Stark shift of 3-chloro-2-methylpropene at 30 kV/cm

Treat 3-chloro-2-methylpropene (SMILES C=C(C)CCl), with the dihedral Cl–C–C–C(also bonded to H and H) near 120°, as a rigid rotor with principal axes a, b and c, ignoring nuclear spin and any torsion or inversion (whose tunnelling can average away a component of a real dipole). Its calculated dipole (B3LYP/def2-SVPD) is 1.76 D along the a axis, 0.22 D along the b axis and 0.93 D along the c axis. With no angular momentum about the field, a state is a function of the field's direction n = (x, y, z) in the frame (a, b, c). In GHz, with its rounded rotational constants, a coupling of 0.5034 per D·kV/cm and L = −i n×∇ on the unit sphere,

H = 7.07 L_x² + 2.36 L_y² + 1.99 L_z² − 26.6x − 3.3y − 14z.

Bound its lowest eigenvalue E, and how well 30 kV/cm orients the dipole. All claims are about this model, not about experiment.

Bounds, including derived ones and any figure marked "at least", are rounded outwards (lower ones down, upper ones up), and the field term's minimum is rounded down. Gaps and percentages come from the printed bounds.

The field term alone gives E ≥ −30.2399. To use the kinetic energy, take Barta's bound E ≥ min Hψ/ψ with ψ = exp(k·n). The linear part of this local energy is (4.35k_x − 26.6)x + (9.06k_y − 3.3)y + (9.43k_z − 14)z, and the rest is −7.07(n×k)_x² − 2.36(n×k)_y² − 1.99(n×k)_z². Cancelling the linear part, with k ≈ (6.11, 0.364, 1.48), proves E ≥ −95.7, worse than before. The better choice k = (1.98, 0.176, 0.744) has

Hψ/ψ ≈ −17.987x − 1.7054y − 6.9841z − 1.368x² + 1.387xy + 6.9531xz − 11.7151y² + 1.8515yz − 9.4711z².

Add 12.09(x² + y² + z² − 1), which is zero, and complete the squares:

10.72(x + 0.06468y + 0.3242z − 0.8388)² + 0.3301(y + 2.124z − 0.8212)² + 0.003086(z − 0.1103)² − 19.8563.

Done in exact fractions, this gives E ≥ −19.857.

From above, k = (2.3, 0.2, 0.84) has |⟨n⟩| = coth 2|k| − 1/(2|k|) = 0.7965867, with |k| = 2.456746, and energy (0.7965867/2.456746)(2.175·2.3² + 4.53·0.2² + 4.715·0.84² − 26.6·2.3 − 3.3·0.2 − 14·0.84). Hence E ≤ −18.996.

For a convergent ladder, keep the spherical harmonics up to J, and within the rest replace the field term by its minimum, about −30.2399. That lowers H and leaves only shell J + 1 coupled; higher shells lie above 1.99(J + 2)(J + 3) − 30.2399. At J = 0 the coupled levels solve E = −26.6²/[3(−25.89 − E)] − 3.3²/[3(−21.18 − E)] − 14²/[3(−20.81 − E)], and the bound is the least of all these.

J | lower | Ritz (upper) | gap/|E| | time
0 | −35 | 0 | 184% | 5 ms
1 | −28 | −15 | 68% | 5 ms
2 | −20.2 | −18.4 | 9.5% | 7 ms
3 | −19.074 | −18.987 | 0.46% | 6 ms
4 | −19.0353 | −19.0325 | 0.015% | 6 ms
5 | −19.034391 | −19.034341 | 0.00026% | 8 ms
6 | −19.034379 | −19.034378 | 5.3×10⁻⁶% | 10 ms

So the exponentials miss E by 4.3% from below and 0.20% from above, and the ladder passes them at J = 3 and J = 4. Second-order perturbation theory, −(26.6²/4.35 + 3.3²/9.06 + 14²/9.43)/3 = −61.5, is too low by at least 42. Harmonic libration about the field, with quanta 11.88 and 13.83, gives half their sum less 30.2399, or −17.38, too high by at least 1.6. Taken alone, the dipole along a gives [−16.966, −16.965], the dipole along b gives [−0.38928, −0.38927] and the dipole along c gives [−5.1193, −5.1192]; their sum is too low by at least 3.4.

E is concave in the field, and its slope against the relative field is −√(26.6² + 3.3² + 14²)⟨cos⟩, for the angle between dipole and field. At 29.7 and 30.3 kV/cm it is at least −18.79617 and −19.27292, against at most −19.03437 midway. So (−18.79617 + 19.03437)/0.01 ≤ √(26.6² + 3.3² + 14²)⟨cos⟩ ≤ (−19.03437 + 19.27292)/0.01, and for 3-chloro-2-methylpropene ⟨cos⟩ lies in [0.7877, 0.7889]. The last Ritz state has ⟨n⟩ = (0.744, 0.067, 0.274), uncertified, for a dipole along (0.88, 0.109, 0.463). The next eigenvalue of this H, 4.35 above E without a field, lies in [−4.780416, −4.780392] by the last row's matrices, which is 14.2539 to 14.2540 above it.

Gaps and ratios use the printed bounds unless stated. Intermediate decimals and uncertified values are each rounded from full precision, but the libration estimate uses the printed ones. The comparisons with E use the table's best bounds, which are tighter than the worked exponentials'.